Twelve s and d bosons between the O(6) and SU(3) limits: the lowest L = 0 level

In the interacting boson model of a nucleus, twelve bosons occupy one s and five d states. With n_d the number of d bosons, d̃_m = (−1)^m d_(−m) and T_k = [d† × d̃] coupled to rank k,
H = −Q·Q, Q = d†s + s†d̃ − 0.6 (√7/2) T₂,
in units of the quadrupole strength. Bound E, the lowest energy with angular momentum L = 0.

After allowing for any numerical error, bounds are rounded outwards (lower ones down, upper ones up), and gaps come from the printed numbers. In the pair matrices, diagonal elements are rounded down, and the others away from zero.

Q = 0.4 Q′ + 0.6 Q″ mixes generators of O(6) and SU(3), so Q·Q = 0.4 Q′·Q′ + 0.6 Q″·Q″ − 0.42 T₂·T₂. In the labels σ of O(6) and τ of O(5), Q′·Q′ = σ(σ + 4) − τ(τ + 3), while Q″·Q″ = C/2 − 3L(L + 1)/8 with the SU(3) Casimir C = λ² + μ² + λμ + 3λ + 3μ, and T₂·T₂ = [4n_d(n_d + 5) − 4τ(τ + 3) + L(L + 1)]/14. So at L = 0, H = f − 0.4 σ(σ + 4) − 0.3 C, with f = 0.6 n_d + 0.12 n_d² + 0.28 τ(τ + 3), and E is at least the sum of the parts' minima. This L allows τ = 0, 3, 6, 9, 12 with n_d = τ, τ + 2, …, and f is least at n_d = 0, τ = 0. With σ ≤ 12 and C ≤ 24·27 (at λ = 24, μ = 0), E ≥ 0 − 76.8 − 194.4 ≥ −271.20. The first two parts both conserve τ, and together are tridiagonal in n_d, since σ(σ + 4) = 12·16 − P†P with P = d̃·d̃ − s². At τ = 0 the diagonal is (−24, −35.12, −38.88, −35.28, −24.32, −6, 19.68) and the off-diagonal −0.4·(√1320, √2520, √3024, √2640, √1560, √360), with no eigenvalue below −70.77. Next, τ = 3 has none below −64.48, τ = 6 none below −51.45 and τ = 9 none below −30.90, nor does the remaining τ. So E ≥ −70.77 − 194.4 ≥ −265.17.

H is also a sum over 66 pairs, once one-body terms are shared among 11 partners. On the pair states (s², d²) of spin 0, (sd, d²) of spin 2 and d² of spin 4, the pair Hamiltonian, rounded so that its lowest eigenvalues can only fall, is [−0.9091, −4.4722; −4.4722, −1.5564], [−2.6028, 2.245; 2.245, −0.0264] and −0.6564, with lowest eigenvalues ≥ −5.7167, −3.903 and −0.6564. So E ≥ 66·(−5.7167) ≥ −377.31. Fixing ⟨L·L⟩ = 0 gives −264.23. That optimum is no state, since its unrounded moments give ⟨|d†s − s†d̃|²⟩ ≈ −164 and ⟨T₃·T₃⟩ ≈ −31.

Squares of one-body operators can't be negative, so they can be subtracted from H first, as can any multiple of L·L, which vanishes in this sector. The best choice, rounded, is O₁†·O₁ + 0.06 T₃·T₃ + 0.347 L·L, with O₁ = −0.19 d†s + 0.26 s†d̃ + 0.04 (√7/2) T₂. The pair matrices become [−0.942, −4.2513; −4.2513, 2.3634], [−2.9262, 2.2398; 2.2398, 1.5542] and −3.8526, with lowest eigenvalues ≥ −3.8506, −3.8539 and −3.8526. So E ≥ 66·(−3.8539) ≥ −254.36. Unrounded, the bound is −254.27. Reoptimized, it falls to −254.62 without the squares of rank 2 and −254.29 without T₃·T₃, while any other one kind can be left out to these digits.

The lowest L = 0 states of the three symmetry limits, and diagonalization (358 states), give upper bounds. The relaxations' moments are uncertified.
source | bound on E | ⟨n_d⟩ | ⟨n_d²⟩ | ⟨Q·Q⟩
U(5) vibrator | ≤ −59.99 | 0 | 0 | 60.00
O(6) γ-soft rotor | ≤ −201.82 | 5.08 | 29.19 | 201.82
SU(3) rotor | ≤ −248.16 | 7.65 | 61.46 | 248.17
diagonalization | ≤ −252.65 | 6.68 | 47.85 | 252.65
with squares (30 ms) | ≥ −254.27 | 6.60 | 49.24 | 254.26
pairs and L·L (20 ms) | ≥ −264.23 | 6.16 | 73.87 | 264.22
So −254.27 ≤ E ≤ −252.65, with the lower bound from the unrounded squares, which aren't printed. Relative to the quadrupole energy 252.65, the gaps are 7.3% for the separate Casimirs, 5.0% for the tridiagonal bound, 4.6% for pairs with ⟨L·L⟩ fixed and 0.64% with squares.

Two lower bounds and the upper bound, for even L up to 8:
L | tridiagonal | with squares | E ≤
0 | −265.17 | −254.27 | −252.65
2 | −262.25 | −252.18 | −250.45
4 | −256.59 | −247.29 | −245.32
6 | −248.17 | −239.60 | −237.31
8 | −236.96 | −229.10 | −226.44
E(2) − E(0) lies between 0.47 and 3.82, and the ratio [E(4) − E(0)]/[E(2) − E(0)] between 1.82 and 15.60.